Moments of a positive wave function for a quadratic-plus-sextic potential in three dimensions

(a) A particle in three dimensions has H = −∇² + V with V = r⁶/4 − 2r² (ħ²/2m = 1). E₀ is its lowest energy with angular momentum ℓ = 1. Enclose E₀ by the method of Handy and Bessis, with no trial state.
(b) As in (a), with ℓ = 2.

Bounds are rounded outwards (lower ones down, upper ones up). Gaps and percentages come from the rounded numbers as printed.

(a) Writing ψ = rYf(r), with Y a spherical harmonic, makes f a radial function in 5 dimensions, with ∇²f = f″ + 4f′/r and weight r⁴.

The lowest eigenfunction f is positive, so μₙ = (r²ⁿ e^(−r⁴/8), f) are moments of a positive measure; set μ₀ = 1. Moving H onto the test function gives Eμₙ = (H(r²ⁿ e^(−r⁴/8)), f), which fixes each next moment.

Eμ₀ = 3μ₁/2 gives μ₁ = 2E/3. Now μ₁ ≥ 0, that is E ≥ 0.

Eμ₁ = 7μ₂/2 − 10μ₀ gives μ₂ = (4E² + 60)/21. By Cauchy–Schwarz, μ₀μ₂ − μ₁² ≥ 0, that is 45 − 4E² ≥ 0. Its real zeros are near −3.35 and 3.3541. It is negative for E ≥ 3.36, so E₀ < 3.36.

Eμ₂ = 11μ₃/2 − 28μ₁ gives μ₃ = (8E³ + 904E)/231. By Cauchy–Schwarz, μ₁μ₃ − μ₂² ≥ 0, that is −4E⁴ + 461E² − 2475 ≥ 0. Its real zeros are near −10.5, −2.38, 2.3760 and 10.5. It is negative on [0, 2.37], so E₀ > 2.37.

So 2.37 ≤ E₀ ≤ 3.36, a gap of 20% of the height above the bottom of the well (5.00). Numerically (uncertified) E₀ ≈ 2.824. On the same scale the lower bounds 0.00 and 2.37 miss it by 56% and 9.1%, and the upper by 11%.

(b) Writing ψ = r²Yf(r), with Y a spherical harmonic, makes f a radial function in 7 dimensions, with ∇²f = f″ + 6f′/r and weight r⁶.

Eμ₀ = 5μ₁/2 gives μ₁ = 2E/5. Now μ₁ ≥ 0, that is E ≥ 0.

Eμ₁ = 9μ₂/2 − 14μ₀ gives μ₂ = (4E² + 140)/45. By Cauchy–Schwarz, μ₀μ₂ − μ₁² ≥ 0, that is 175 − 4E² ≥ 0. Its real zeros are near −6.61 and 6.6144. It is negative for E ≥ 6.62, so E₀ < 6.62.

Eμ₂ = 13μ₃/2 − 36μ₁ gives μ₃ = (8E³ + 1576E)/585. By Cauchy–Schwarz, μ₁μ₃ − μ₂² ≥ 0, that is −4E⁴ + 863E² − 15925 ≥ 0. Its real zeros are near −14.0, −4.51, 4.514 and 14.0. It is negative on [0, 4.5], so E₀ > 4.5.

So 4.50 ≤ E₀ ≤ 6.62, a gap of 27% of the height above the bottom of the well (7.81). Numerically (uncertified) E₀ ≈ 5.632. On the same scale the lower bounds 0.00 and 4.50 miss it by 72% and 14%, and the upper by 13%.